A one-dimensional mixture of two Bose gases and one Fermi gas with contact repulsion

Spinless particles fill an infinite line, with ħ = 1, total density 1 and pair potentials λc δ(x − x′). We bound the ground-state energy per particle, E, at λ = 0.02, 0.2, 0.5 and 10.

Species | Density | Mass | c with A | c with B | c with C
A (boson) | 0.5 | 1 | 4 | 1 | 0
B (boson) | 0.3 | 1 | 1 | 5 | 2
C (fermion) | 0.2 | 1 | 0 | 2 | –

Bounds on E and e(γ) are rounded outwards (lower ones down, upper ones up). Gaps come from the printed numbers.

A Lieb–Liniger gas of density n, inverse mass μ and coupling g has the energy density μn³e(γ)/2, with γ = g/(μn). Here e rises from γ at weak coupling to π²/3, and is enclosed from its integral equation, at the unrounded γ. The lowest state of any symmetry is bosonic, so this is a lower bound for any set of species that share μ and g. Split H into such pieces, where the μ's of those that hold a species add to at most its 1/mass, and the g's of those that hold a pair to at most its λc. The pieces' energies add to a lower bound. Like fermions never meet, so their coupling counts as ∞.

λ | Piece | n | μ | g | γ | e(γ) ≥ | Energy
0.02 | AB | 0.8 | 0.31 | 0.02 | 0.0806 | 0.071347 | 0.005662
0.02 | BC | 0.5 | 0.06 | 0.04 | 1.33 | 0.79234 | 0.002971
0.02 | A | 0.5 | 0.69 | 0.06 | 0.174 | 0.14508 | 0.006257
0.02 | B | 0.3 | 0.63 | 0.04 | 0.212 | 0.17320 | 0.001473
0.02 | C | 0.2 | 0.94 | ∞ | ∞ | 3.2898 | 0.012370
So E ≥ 0.02873.
0.2 | AB | 0.8 | 0.3 | 0.2 | 0.833 | 0.5547 | 0.04260
0.2 | BC | 0.5 | 0.37 | 0.4 | 2.16 | 1.105 | 0.02555
0.2 | A | 0.5 | 0.7 | 0.6 | 1.71 | 0.9465 | 0.04141
0.2 | B | 0.3 | 0.33 | 0.4 | 4.04 | 1.592 | 0.00709
0.2 | C | 0.2 | 0.63 | ∞ | ∞ | 3.289 | 0.00829
So E ≥ 0.1249.
0.5 | AB | 0.8 | 0.33 | 0.5 | 1.89 | 1.012 | 0.0855
0.5 | BC | 0.5 | 0.53 | 1 | 3.77 | 1.536 | 0.0509
0.5 | A | 0.5 | 0.67 | 1.5 | 4.48 | 1.677 | 0.0702
0.5 | B | 0.3 | 0.14 | 1 | 23.8 | 2.803 | 0.0053
0.5 | C | 0.2 | 0.47 | ∞ | ∞ | 3.289 | 0.0062
So E ≥ 0.218.
10 | AB | 0.8 | 1 | 10 | 12.5 | 2.461 | 0.6300
10 | C | 0.2 | 1 | ∞ | ∞ | 3.289 | 0.0132
So E ≥ 0.643. Unused coupling: AA 30, BB 40, BC 20.

From above, a group of species shares one Lieb–Liniger wavefunction, with μ averaged over its particles and g over its pairs. Groups that overlap are independent, and add the mean field λc n n′ for each two of their species. Separate domains divide the line; n is then the density inside one, and its energy is weighted by its share.

λ | Group | Domain (share) | n | μ | g | γ | e(γ) ≤ | Energy
0.02 | A | 1 (1) | 0.5 | 1 | 0.08 | 0.160 | 0.13450 | 0.008406
0.02 | B | 1 (1) | 0.3 | 1 | 0.1 | 0.333 | 0.25883 | 0.003494
0.02 | C | 1 (1) | 0.2 | 1 | ∞ | ∞ | 3.2899 | 0.013160
Mean field adds 0.005400, so E ≤ 0.03046.
0.2 | A | 1 (1) | 0.5 | 1 | 0.8 | 1.60 | 0.9024 | 0.05640
0.2 | B | 1 (1) | 0.3 | 1 | 1 | 3.33 | 1.436 | 0.01939
0.2 | C | 1 (1) | 0.2 | 1 | ∞ | ∞ | 3.290 | 0.01316
Mean field adds 0.05400, so E ≤ 0.1430.
0.5 | A | 1 (1) | 0.5 | 1 | 2 | 4.00 | 1.585 | 0.0991
0.5 | B | 1 (1) | 0.3 | 1 | 2.5 | 8.33 | 2.178 | 0.0294
0.5 | C | 1 (1) | 0.2 | 1 | ∞ | ∞ | 3.290 | 0.0132
Mean field adds 0.1350, so E ≤ 0.277.
10 | A | 1 (0.63) | 50/63 | 1 | 40 | 50.4 | 3.0441 | 0.4794
10 | C | 1 (0.63) | 20/63 | 1 | ∞ | ∞ | 3.2899 | 0.0332
10 | B | 2 (0.37) | 30/37 | 1 | 50 | 61.7 | 3.0867 | 0.3044
So E ≤ 0.817.

Method | λ = 0.02 | λ = 0.2 | λ = 0.5 | λ = 10
E ≥, pieces of one species (0.02 s per λ) | 0.02505 | 0.0889 | 0.141 | 0.252
E ≥, pieces of up to two species (0.04 s) | 0.02873 | 0.1249 | 0.218 | 0.643
E ≥, pieces of up to three species (0.04 s) | 0.02873 | 0.1249 | 0.218 | 0.643
E ≤, all independent | 0.03046 | 0.1430 | 0.277 | 2.953
E ≤, one group | 1.64494 | 1.6450 | 1.645 | 1.645
E ≤, all apart | 0.09964 | 0.4021 | 0.677 | 1.531
E ≤, best grouping | 0.03046 | 0.1430 | 0.277 | 0.817
best gap/upper bound | 5.7% | 13% | 21% | 21%